Local-energy lower bounds in the S sector of charges −2, −1, +5 with masses 6, 1, 3

Particles 1, 2 and 3 have charges −2, −1, +5 and masses 6, 1, 3, and move in continuous space. With ħ = 1,
H = p₁²/12 + p₂²/2 + p₃²/6 − 10/r₁ − 5/r₂ + 2/r₁₂,
where r₁ and r₂ are measured from particle 3 and p₃ = −p₁ − p₂.
The S sector has L = 0 and even parity. Its continuum starts at E∞ = −100, the 1s energy of the pair (1, 3), whose reduced mass is 2. Bound the bottom E₁ of its spectrum from below without knowing any higher level, with gaps relative to the binding energy B = E∞ − E₁.

Bounds and the final range are rounded outwards (lower ends down, upper ends up). Gaps come from the printed numbers.

Barta's inequality. Take φ = exp(−S), which needn't be normalizable. Writing ψ = φf gives ⟨H⟩ = ∫ |φ|² Σᵢ|∇ᵢf|²/(2mᵢ) + ⟨Hφ/φ⟩, so E₁ is at least the infimum of the local energy Hφ/φ = V + Σᵢ(ΔᵢS − |∇ᵢS|²)/(2mᵢ). The poles of the potential V cancel if S's slope in each distance is exactly that pair's reduced mass times its attraction, here 2 × 10, 0.75 × 5 and −(6/7) × 2. That gives S₀ = 20r₁ + 3.75r₂ − (12/7)r₁₂ and, with θᵢ the angle at particle i,
Hφ/φ = −6221/56 + (40/7) cos θ₁ + (45/7) cos θ₂ − 25 cos θ₃.
This is least on a straight line, since a stationary triangle would need all three cosines' coefficients to share a strict sign. With particle 1, 2 or 3 in the middle it is −135.375, −7661/56 or −4141/56, so E₁ ≥ −7661/56. Dropping the repulsion and p₃² gives −312.5, which is worse. From above, 111 Hylleraas terms give E₁ ≤ −104.0147, which sets the scale B ≈ 4.015.

Cubic corrections. Take S = S₀ + P/(ℓ² + r₁² + r₂²) with ℓ = 0.2, where the cubic P leaves those slopes unchanged wherever two particles meet. Hφ/φ is concave in P, so the best P solves a convex problem. Its terms were dropped one at a time, always the one least missed on a sample of triangles. The table admits them in the reverse order, and gives the best bound so far:
term added | E₁ ≥ | gap/B
r₁₂² | −7661/56 | 8.2
r₁³ | −135.5 | 7.8
r₂(r₁² − r₁₂²) | −118.8 | 3.7
r₂³ | −117.1 | 3.3
[r₁r₂(r₁ + r₂ − r₁₂) + r₁₂(r₁² + r₂²)/2] | −115.2 | 2.8
r₁(r₂² − r₁₂²) | −114.5 | 2.6
r₁₂³ | −110.41 | 1.6
r₁² | −109.86 | 1.5
r₂² | −109.25 | 1.3
r₁₂(r₁² − r₂²) | −109.13 | 1.3
With all the terms, ℓ = 0.08 gives −110.34, ℓ = 0.4 gives −110.89 and ℓ = 0.9 gives −117.1.

Certificates. Clearing denominators turns Hφ/φ − E into a polynomial of degree 11, and its Bernstein coefficients are checked to be nonnegative on boxes of size and shape that cover all triangles, however large. With P's coefficients rounded, which can cost a little,
P = 0.53r₁₂² − 3.2r₁³ − 1.4r₂(r₁² − r₁₂²) proves E₁ ≥ −119;
P = 0.49r₁₂² − 2.6r₁³ − 0.65r₂³ − 0.97r₂(r₁² − r₁₂²) proves E₁ ≥ −117.4;
P = 0.13r₁² + 0.328r₁₂² − 5.52r₁³ − 2.11r₂³ − 1.16r₁₂³ − 1.88r₁(r₂² − r₁₂²) − 2.5r₂(r₁² − r₁₂²) + 2.94[r₁r₂(r₁ + r₂ − r₁₂) + r₁₂(r₁² + r₂²)/2] proves E₁ ≥ −109.9. On a few triangles, the local energy of S₀ compares as follows with that for the last P, whose three parts use the unrounded slopes:
r₁, r₂, r₁₂ | Hφ/φ for S₀ | S's three slopes | V | terms linear in S | quadratic term | Hφ/φ
0.07, 0.14, 0.07 | −135.4 | 19.4, 2.68, −0.110 | −150.0 | 163.2 | −116.7 | −103.5
0.07, 0.14, 0.14 | −110.3 | 19.3, 2.82, 0.854 | −164.3 | 164.7 | −106.4 | −106.0
0.07, 0.35, 0.28 | −135.4 | 19.9, 1.25, 1.81 | −150.0 | 153.4 | −106.4 | −103.0
0.14, 0.07, 0.07 | −136.8 | 16.7, 3.97, −0.204 | −114.29 | 135.00 | −102.15 | −81.44
0.14, 0.21, 0.28 | −95.3 | 17.7, 2.61, 1.75 | −88.1 | 73.5 | −88.7 | −103.3
0.28, 0.35, 0.07 | −135.4 | 17.2, 3.39, −0.750 | −21.43 | 32.58 | −100.81 | −89.66
0.35, 0.14, 0.28 | −124.1 | 13.9, 5.03, 1.25 | −57.1 | 76.1 | −81.8 | −62.8
0.42, 0.56, 0.7 | −102.5 | 16.1, 2.82, 1.77 | −29.9 | 22.3 | −78.5 | −86.1

What holds the cubic bound down at ℓ = 0.2. The dual optimum (uncertified) is a distribution over the triangles where Hφ/φ is least. Each row merges nearby triangles and shows the heaviest:
weight | r₁, r₂, r₁₂
56% | 0.089, 0.291, 0.336
19% | 0.023, 0.201, 0.178 (flat)
14% | infinitely large, as 1.00 : 0.83 : 0.17 (flat)
5% | 0.0837, ≈ 0, 0.0837 (flat)
3% | 0.0668, 0.0668, ≈ 0 (flat)
3% | infinitely large, as ≈ 0 : 1.00 : 1.00 (flat)
< 1% | all others

Higher degrees. Take S = S₀ + P/(ℓ² + r₁² + r₂²)ⁿ, with P of degree 2n + 1 and ℓ from a coarse scan:
n | coefficients | ℓ | E₁ ≥ | gap/B | seconds
1 | 10 | 0.2 | −109.13 | 1.3 | 0.8
2 | 40 | 0.1 | −104.374 | 0.089 | 6
3 | 98 | 0.08 | −104.0763 | 0.015 | 50
So −104.0763 ≤ E₁ ≤ −104.0147. The binding energy lies between 4.0147 and 4.0763.